An acceptor in a spherical valence band in an exchange field

The Luttinger parameters are γ₁ = 1 and γ₂ = γ₃ = 0.1. With spin-3/2 matrices J, in effective atomic units, H = 0.625p² − 0.1(p·J)² − 0.05J_z − 1/r. Enclose E, the lowest level with F_z = L_z + J_z = 1/2 and odd parity, in the 3D continuum.

Bounds are rounded outwards (lower ones down, upper ones up). Gaps and percentages come from the printed numbers.

The bands' inverse masses are 0.8 and 1.2. At p = 0 the states J_z = 3/2, 1/2, −1/2, −3/2 have energies −0.075, −0.025, 0.025 and 0.075, so the lowest edge is E₀ = −0.075. The kinetic energy is ½p·Gp for a 12×12 matrix G, whose symmetric choice has eigenvalues 0.6 (×4), 1.1 (×6) and 1.5 (×2). The momenta commute, so 0.2iε_abc J_c can be added to G_ab for free, which makes them 0.8 (×10) and 2 (×2).

The kinetic energy is at least 0.4p², and the sector's lowest Coulomb level has n = 2, so E ≥ −1/(2·0.8·2²) − 0.075 ≥ −0.2313. From above, the trial function r e^(−λr) with nℓ, m, spin = 2p, −1, 3/2 has ⟨H⟩ = 0.52λ² − 0.5λ − 0.075, and λ = 0.48 gives E ≤ −0.1951.

To prove E ≥ ε, show that H − ε has no negative eigenvalue. For a share t of the kinetic energy, write H − ε = [t(p² + λ²)/2 − 1/r] + W. The bracket is diagonal in the Sturmians, which are Coulomb functions with the common exponent λ and ⟨1/r⟩ = 1. Its entries are tλn − 1, with n = radial nodes + ℓ + 1, so only the first few are negative. W is a sum of squares ‖Xψ‖². Projecting each Xψ on a few Sturmians can only lower it, and leaves a finite matrix (Bazley–Fox).

Now every square is projected on n ≤ N + 1 and ℓ ≤ max ℓ + 1. The upper bound is Rayleigh–Ritz's on n ≤ N, with its own λ, and both are checked in interval arithmetic.
N | max ℓ | functions | λ | t | lower | upper | gap/binding | seconds, given λ
2 | 1 | 3 | 0.55 | 0.798 | −0.2063 | −0.2007 | 0.043 | 0.09
3 | 2 | 6 | 0.55 | 0.798 | −0.20508 | −0.2026 | 0.019 | 0.09
4 | 3 | 13 | 0.55 | 0.798 | −0.20482 | −0.20433 | 0.0038 | 0.09
6 | 5 | 31 | 0.55 | 0.798 | −0.204708 | −0.204665 | 3.3e-4 | 0.1
8 | 6 | 53 | 0.55 | 0.798 | −0.2046867 | −0.2046756 | 8.6e-5 | 0.1
11 | 7 | 102 | 0.55 | 0.798 | −0.2046795 | −0.20467666 | 2.2e-5 | 0.2
15 | 8 | 162 | 0.55 | 0.798 | −0.20467751 | −0.204676803 | 5.5e-6 | 0.2
21 | 9 | 300 | 0.55 | 0.798 | −0.20467697 | −0.204676817 | 1.2e-6 | 0.5
29 | 11 | 524 | 0.55 | 0.798 | −0.204676854 | −0.204676819 | 2.7e-7 | 1
The binding energy obeys 0.129676819 ≤ E₀ − E ≤ 0.129676854, and relative gaps use its lower end. The earlier lower bound falls short of the best upper one by 21% (heaviest mass).

At N = 11 and ε = −0.2046795, W = ½p·(G − 0.798)p + diag(0.008982, 0.058982, 0.108982, 0.158982).

Keeping only the lowest angular momenta, at N = 11 and the same λ, with t searched afresh:
max ℓ | its weight in ψ at N = 29 (uncertified) | lower | upper
1 | 0.9913 | −0.20510 | −0.2026
3 | 0.0086 | −0.2046796 | −0.20467608
5 | 1.9e-6 | −0.2046795 | −0.20467666

The best Ritz function's moments (uncertified), with the first trial's in brackets, are ⟨1/r⟩ ≈ 0.273 (0.240), ⟨r⟩ ≈ 4.64 (5.21), ⟨p²⟩ ≈ 0.303 (0.230), ⟨J_z⟩ ≈ 1.37 (1.50) and ⟨J_z²⟩ ≈ 2.07 (2.25).

Varying the coefficient of −J_z:
coefficient of −J_z | E₀ | binding at least | at most
0 | 0 | 0.15119 | 0.15121
0.025 | −0.0375 | 0.13491 | 0.13492
0.05 | −0.075 | 0.12967 | 0.12968
0.1 | −0.15 | 0.12594 | 0.12595
0.2 | −0.3 | 0.12366 | 0.12368

The sector's lowest level of H + gJ_z is concave in g, and its slope is the mean ⟨J_z⟩. So the chords between lower bounds at ±g and E ≤ −0.204676819 enclose that mean.
g | lower at g | lower at −g | mean ≥ | ≤
0.01 | −0.191225948 | −0.218534635 | 1.345 | 1.386
0.002 | −0.201948218 | −0.207421446 | 1.3643 | 1.3724
0.0002 | −0.204403249 | −0.204950623 | 1.3678 | 1.3691